Stretching zero-point energy of ClOI

Consider the 2 bonds of ClOI, leaving out all other motion: 1 is O–Cl (1.699 Å, a = 1.91 Å⁻¹); 2 is O–I (2.022 Å, a = 1.8 Å⁻¹). With Δrᵢ a bond's extension and aᵢ its Morse parameter, let xᵢ = aᵢΔrᵢ ∈ ℝ, pᵢ = −i∂/∂xᵢ and yᵢ = 1 − exp(−xᵢ). Wilson's kinetic matrix and B3LYP/def2-TZVPP force constants, rounded and without couplings under 0.4%, give symmetric matrices g and f. In cm⁻¹, H = p·gp + y·fy, with

p·gp = 5.6p₁² + 3.85p₂² − 3.1p₁p₂,
y·fy = 21500y₁² + 18300y₂² + 7400y₁y₂.

Bound its lowest eigenvalue E. All claims are about this model, not about experiment.

Bounds, including any figure marked "at least" or "at most", are rounded outwards (lower ones down, upper ones up); within lower bounds, ε and d·η/2 are rounded up, and the bonds' energies down, while the full N is shrunk slightly. The percentages below come from the printed numbers.

Uncoupled, each bond would be a Morse oscillator with energy √(gᵢᵢfᵢᵢ) − gᵢᵢ/4, in all 345.587 + 264.471 = 610.058. Since |2gᵢⱼpᵢpⱼ| ≤ ε(gᵢᵢpᵢ² + gⱼⱼpⱼ²) for ε = |gᵢⱼ|/√(gᵢᵢgⱼⱼ), and likewise for f, paying for the cross terms leaves the shares (0.666, 0.666) of the gᵢᵢ and (0.813, 0.813) of the fᵢᵢ. So E ≥ 254.39 + 194.67 = 449.06, and with one quantum in bond 2 the next level is at least 834.56.

Completing a square with any vector field F(x) gives p·gp ≥ div F − F·g⁻¹F. Take F = N(y − η) for a matrix N with diagonal d, so that div F = Σdᵢ(1 − yᵢ), and put η = f⁻¹d/2. What remains is a quadratic form, and

E ≥ tr N − d·η/2 whenever f − Nᵀg⁻¹N ⪰ 0.

For N = diag(311.5, 233.3) that matrix has the pivots 2000, 13.7, and E ≥ 544.8 − 1.59. The choice N = √(gf) makes the matrix vanish. Its trace is half the sum of the harmonic frequencies 497.8, 685.4, which before their rounding is at least 591.586. It has d = (338.01, 253.58) and η = (0.00691, 0.00553), whose unrounded values give d·η/2 ≤ 1.869. A rounded version that passes the test exactly is N = [338, −12.92; −32.25, 253.57], which gives 589.701.

From above, take the product of exp(−bᵢ(1 − mᵢ)xᵢ + bᵢyᵢ), with b = (61.96, 68.94) and means ⟨y⟩ = m = (0.00707, 0.00582). Its energy is 304.20 (kinetic) + 304.22 (variances) + 2.00 (m·fm). Ritz's method multiplies it by polynomials in y. Each distance below is to the best opposite bound, 589.7826 or 589.7841, relative to the anharmonic correction 1.869.

method | bound | distance | time
N diagonal | ≥ 543.21 | 2490% | 20 ms
N full (4 entries) | ≥ 589.717 | 3.6% | 2 ms
degree 0 (1 function) | ≤ 610.5 | 1110% | 10 ms
degree 2 (6 functions) | ≤ 590.59 | 43% | 10 ms
degree 4 (15 functions) | ≤ 589.823 | 2.2% | 20 ms
degree 6 (28 functions) | ≤ 589.7858 | 0.17% | 20 ms
degree 8 (45 functions) | ≤ 589.7841 | 0.080% | 20 ms

Temple's inequality, with the variance 0.3286 at degree 8 and the next level's bound 834.56, gives E ≥ 589.7826. That beats the full N. So 589.7826 ≤ E ≤ 589.7841 for ClOI, and the uncoupled value is too high by at least 20.

Relative to the diagonal, bonds 1 and 2 are coupled by −0.334 in g and 0.187 in f, and their y's have correlation −0.258 in the Ritz state. Ignoring it costs at most 47 from below (N diagonal) and at most 21 from above (a product).

Gaps and ratios use the printed bounds unless stated. Intermediate decimals and uncertified values are each rounded from full precision. The final lower bound is from Temple's inequality. The rounded N that is printed proves less.